Diffusion coefficient of an exclusion process whose hops depend on four neighbours

Each site of an infinite chain is empty (0) or holds a particle (1). Strings of adjacent sites change at these rates:
001000 ⇌ 000100: 1 both ways
001001 ⇌ 000101: 1 both ways
001010 ⇌ 000110: 1 both ways
001011 ⇌ 000111: 1 both ways
011000 ⇌ 010100: 1 both ways
011001 ⇌ 010101: 1 both ways
011010 ⇌ 010110: 5 both ways
011011 ⇌ 010111: 3 both ways
101000 ⇌ 100100: 1 both ways
101001 ⇌ 100101: 5 both ways
101010 ⇌ 100110: 1 both ways
101011 ⇌ 100111: 1 both ways
111000 ⇌ 110100: 1 both ways
111001 ⇌ 110101: 1 both ways
111010 ⇌ 110110: 3 both ways
In equilibrium the sites are independent, and 0, 1 have probabilities 3/4, 1/4. Particles are conserved, so there is no gap: if nothing else is conserved, hydrodynamics predicts that a wave of small wave number k relaxes at the rate Dk². Bound the Green–Kubo coefficient D.

Bounds are rounded outwards (lower ones down, upper ones up). Percentages come from the printed bounds, and the one after “at least” is rounded down.

The density is 1/4, and the particle number's variance per site is χ = 3/16. By the Varadhan–Spohn formula, Dχ is the infimum of ΣPc(d + δG)². The sum is over the forward moves, of probability P, rate c and particle displacement d, and δG is the change in any weighted count G of local patterns. G = 0 gives Dχ ≤ (243/4096) + (81/4096) + (81/4096) + (27/4096) + (81/4096) + (27/4096) + (27/4096)(5) + (9/4096)(3) + (81/4096) + (27/4096)(5) + (27/4096) + (9/4096) + (27/4096) + (9/4096) + (9/4096)(3) = 1017/4096, so D ≤ 339/256.

Upper bounds. Let N count a pattern, with * for any site. Scaling one count optimally removes b²/A, where b = ΣPc·d·δG and A = ΣPc·δG². For G = N(1*11) − N(11*1), the flux Pc, in units of 1/32768, splits by (d, δG) as (1, −1): 945, (1, 0): 4977, (1, 1): 1539, (1, 2): 675. The distinct gains from a pattern of up to 5 sites that contains no 0, alone or less its mirror image:
G | b | A | D ≤
N(1*11) | 243/8192 | 0.06180 | 1.249
N(1**11) | −567/65536 | 0.05775 | 1.318
N(1*111) | 243/65536 | 0.01463 | 1.320
N(1*11) − N(11*1) | 243/4096 | 81/512 | 1.206
N(1**11) − N(11**1) | −567/32768 | 0.07967 | 1.305
N(1*111) − N(111*1) | 243/32768 | 0.02281 | 1.312

Lower bounds. Take other reversible rates a, of either sign, on the same moves, such that forward minus backward rates in a window equal h(window less its last site) − h(window less its first). Then ΣPa·δG = 0 for every G, and Cauchy–Schwarz gives Dχ ≥ (ΣPad)²/Σ(Pa²/c).
With each rule padded to 6 sites, take a = 9 for 001000→000100, 10 for 001001→000101, 11 for 001010→000110, 7 for 001011→000111, 11 for 011000→010100, 12 for 011001→010101, 8 for 011010→010110, 4 for 011011→010111, 10 for 101000→100100, 11 for 101001→100101, 12 for 101010→100110, 8 for 101011→100111, 7 for 111000→110100, 8 for 111001→110101, 4 for 111010→110110. Then h = 9[**1**] + [**1*1] + 2[**11*] − 5[**111] − [*1**1] − [*1*1*] + 5[*1*11] + 2[*11**] − 5[*111*] − [1**1*] + [1*1**] + 5[11*1*] − 5[111**], where brackets test a pattern. So Dχ ≥ (459/256)²/(16.64), and D ≥ 1.030.

Optimizing over all patterns, or all such rates, within a window:
sites | independent choices of a | D ≥ | D ≤ | seconds
2 | – | – | 1.325 | <0.01
3 | – | – | 1.325 | <0.01
4 | – | – | 1.206 | <0.01
5 | – | – | 1.206 | 0.01
6 | 3 | 1.030 | 1.163 | 0.05
7 | – | – | 1.160 | 0.1
8 | 8 | 1.092 | 1.159 | 0.8
10 | 27 | 1.128 | – | 2

So 1.128 ≤ D ≤ 1.159, a width of 2.7% of the upper bound. The uncorrelated estimate G = 0 is too high by at least 14%. With the same rates at other densities (a on 8 sites, G on 7):
density | bound from G = 0 | D ≥ | D ≤
1/28 | 1.010 | 1.002 | 1.004
1/10 | 1.069 | 1.015 | 1.030
1/2 | 1.688 | 1.259 | 1.371
3/4 | 1.387 | 1.139 | 1.185